The occupation of 6a″ in HCBr from density matrices under an energy cap

HCBr lies in the yz plane, with z pointing from C to Br and H on the +y side. It has C–H = 1.12 Å, C–Br = 1.87 Å and ∠HCBr = 101°. Ĥ is the Coulomb Hamiltonian of 10 electrons (32 more are frozen) in 8 orbitals: 13a′² 14a′² 15a′² 5a″² 16a′² of Hartree–Fock (RHF) in cc-pVDZ, and the 3 virtual combinations closest to the STO-3G space. Its rounded integrals define a finite-basis problem, not the continuum one. Energies are in mEh, with totals counted from E(RHF) = −2610.707 Eh. The Fock levels are 13a′ −833 (46% on C), 14a′ −566 (43% on C), 15a′ −473 (64% on Br), 5a″ −457 (91% on Br), 16a′ −376 (49% on Br), 6a″ 127 (91% on C), 17a′ 304 (59% on C) and 18a′ 561 (53% on H). Percentages are uncertified weights of orbitals on atoms and, below, of vectors in excitations i → a of the RHF determinant (only the largest are listed).

ψ is the lowest of 616 ¹A′ states (in Cs), and A is the occupation of 6a″, the number of electrons in that orbital. Operators are projected on these states. Enclose ⟨A⟩ in ψ by semidefinite programs over the 616 elements of the one- and two-electron density matrices, given the electron number N, the spin S and an upper bound U on the energy. Bounds are rounded outwards. Widths are taken from the printed bounds; other table entries, intermediate steps and diagnostics use unrounded values.

The one-electron matrix of A has the rounded eigenvalues 0 (×7), 1. Filling the unrounded ones from either end with 5 pairs gives A₋ = 0 ≤ A ≤ A₊ = 2. Every state has ⟨O†O⟩ ≥ 0 for O ~ aa (D), a†a† (Q) and a†a (G), and ⟨O†O + OO†⟩ ≥ 0 for aaa (T1). For O ~ a†a that keep its spin and spatial symmetry, the eigenstate ψ also obeys 16 Brillouin equations ⟨[Ĥ, O]⟩ = 0 (B) and, being the lowest, stability, ⟨[O†, [Ĥ, O]]⟩ ≥ 0 (St). So ⟨A⟩ lies between the extremes of A over all density matrices that pass these tests and have ⟨Ĥ⟩ ≤ U; no gap is needed. With U = −57.95, from full CI, verified dual solutions give these intervals, whose widths are in units of 0.0636, the distance from RHF's 0 to the uncertified true 0.0636:
conditions | largest block | seconds | energy ≥ | ⟨A⟩ | width
D and occupations ≤ 2 | 24 | 0.82 | −4291 | [A₋, A₊] | 31
DQ | 24 | 1.3 | −248 | [A₋, 1.71] | 27
DQG | 40 | 3.2 | −65.5 | [0.01, 0.23] | 3.5
DQG + B | 40 | 3.5 | −65.5 | [0.01, 0.22] | 3.3
DQG + T1 | 94 | 13 | −60.9 | [0.02, 0.15] | 2.0
DQG + T1 + B | 94 | 12 | −60.9 | [0.02, 0.15] | 2.0

B removes 4.5% of the DQG width. It cannot raise the energy bound, since the relaxed set is closed under orbital rotations. T1 takes the distance from that bound to U from 7.55 to 2.95, for which a square-root law predicts a width of 0.22×√(2.95/7.55) ≈ 0.14; it is 0.13. Keeping occupations between 0 and 2, DQG + B gives [0.01, 0.27] without D, [0.00, 0.57] without Q and [A₋, 1.71] without G.

On states of this N and S, with the squares O†O sorted by O's spin, the DQG certificates read, with rounded multipliers, A − 0.01 ⪰ 0.00268(U − Ĥ) + squares, whose mean in ψ includes 31% from singlet G, 28% from singlet Q and 16% from triplet Q; and 0.23 − A ⪰ 0.0118(U − Ĥ) + squares, whose mean in ψ includes 39% from singlet G, 28% from singlet Q and 20% from triplet G. DQG's extreme one-electron density matrices (uncertified) differ most in:
element | of A | at the minimum | in ψ | at the maximum
6a″ | 1 | 0.017 | 0.064 | 0.221
16a′ | 0 | 1.985 | 1.968 | 1.866
5a″–6a″ | 0 | 0.034 | 0.094 | 0.138
15a′–16a′ | 0 | 0.011 | 0.024 | 0.075
The minimum has |⟨[Ĥ, O]⟩| = 25 for the rotation of 5a″ into 6a″, and a violated doublet T1 condition, led by a(13a′) a(16a′) a(6a″). The maximum has |⟨[Ĥ, O]⟩| = 23 for the rotation of 5a″ into 6a″, and a violated doublet T1 condition, led by a(14a′) a(14a′) a(17a′).

Looser caps give these intervals, beside the extremes over genuine states under the same cap:
cap U | all ¹A′ states (uncertified) | DQG | DQG + B | DQG + B + St
none | – | [A₋, A₊] | [A₋, A₊] | [A₋, A₊]
0 (RHF) | [0.00, 0.61] | [A₋, 0.73] | [A₋, 0.73] | [A₋, 0.73]
−54.5 (CISD) | [0.02, 0.14] | [0.00, 0.26] | [0.01, 0.26] | [0.01, 0.26]
−57.95 (full CI) | [0.0615, 0.0657] | [0.01, 0.23] | [0.01, 0.22] | [0.01, 0.22]